Laser alignment of 3-cyclopentenone at 50 GW/cm²

Treat 3-cyclopentenone (SMILES O=C1CC=CC1) as a rigid rotor with polarizabilities 9.71, 10.24 and 6.42 Å³ along its principal axes of inertia a, b and c (B3LYP/def2-SVPD), in a linearly polarized, nonresonant laser. With no angular momentum about the polarization, a state is a function of the polarization's direction n = (x, y, z) in that frame. In GHz, with L = −i n×∇ on the unit sphere, rounded rotational constants, a coupling of 0.3163 per Å³·GW/cm² and an isotropic shift dropped,

H = 7.36 L_x² + 3.6 L_y² + 2.49 L_z² − 52x² − 60.4y².

Ignoring nuclear spin, bound the ground level E, the distance δ to the lowest level that is odd under n → −n, and the alignment ⟨y²⟩. All claims are about this model, not about experiment.

Bounds, including derived ones, are rounded outwards (lower ones down, upper ones up). Percentages come from the printed numbers.

Write X = x², Y = y² and Z = z², so that X + Y + Z = 1. Since ‖(iL_x − w·yz)ψ‖² ≥ 0, L_x² ≥ w(Z − Y) − w²YZ for any real w, and cyclically for the other axes. The choices w = (−2.1, 2.48, 0.65) give

7.36 L_x² ≥ −15.456(Z − Y) − 32.4576YZ,
3.6 L_y² ≥ 8.928(X − Z) − 22.14144ZX,
2.49 L_z² ≥ 1.6185(Y − X) − 1.052025XY,

so H ≥ U ≈ −44.691X − 43.326Y − 24.384Z − 32.458YZ − 22.141ZX − 1.052XY. A quadratic on a triangle is lowest at a corner, or at a stationary point of an edge or of the inside. The corners give −44.691, −43.326 and −24.384, and the stationary points −44.733 at (0, 0.792, 0.208), −44.729 at (0.959, 0, 0.041) and −44.744 at (0.442, 0.427, 0.131). Hence E ≥ −44.75, where the potential alone gives −60.4.

The table shows what each square is worth, with the other w's optimized again. If the w's add to zero, U is the local energy of the exponential of a quadratic form, as in Barta's method. Slack is the distance to the best upper bound below, −43.3495820, relative to the zero-point energy 17.1.

choice | bound | slack
all three free | −44.75 | 8.2%
sum zero: (−2.18, 1.986, 0.194) | −45.34 | 12%
without 7.36 L_x² | −54.1 | 63%
without 3.6 L_y² | −48.35 | 29%
without 2.49 L_z² | −45.59 | 13%

From above, a constant has energy −112.4/3, so E ≤ −37.46, too high by 34% of the zero-point energy. To converge, keep the spherical harmonics of one parity up to degree J (Ritz's upper bound), and among the rest replace the potential by −60.4. That lowers H and leaves only degree J + 2 coupled, while higher degrees lie above 2.49(J + 4)(J + 5) − 60.4.

J (even, odd) | E | odd level | δ | time
0, 1 | [−51, −37] | [−41.4, −37.1] | [−5, 14] | 10 ms
2, 3 | [−43.42, −43.17] | [−39.410, −39.357] | [3.76, 4.07] | 10 ms
4, 5 | [−43.3499, −43.3483] | [−39.39731, −39.39708] | [3.9509, 3.9529] | 10 ms
6, 7 | [−43.3495855, −43.3495820] | [−39.39727681, −39.39727643] | [3.95230, 3.95231] | 20 ms

This passes the three squares at J = 2. Without the laser δ would be 6.09, so it is now 0.65 of that. E is concave in the coefficient 60.4 of −y², with slope −⟨y²⟩. It is at least −43.0931 at 59.8 and −43.6105 at 61, and at most −43.3495 midway. So (−43.0931 + 43.3495)/0.6 ≤ ⟨y²⟩ ≤ (−43.3495 + 43.6105)/0.6, and the b axis of 3-cyclopentenone has 0.4273 ≤ ⟨y²⟩ ≤ 0.4350. The last Ritz state has means (0.406, 0.431, 0.163) for (X, Y, Z), uncertified.

Gaps and ratios use the printed bounds unless stated. Intermediate decimals and uncertified values are each rounded from full precision.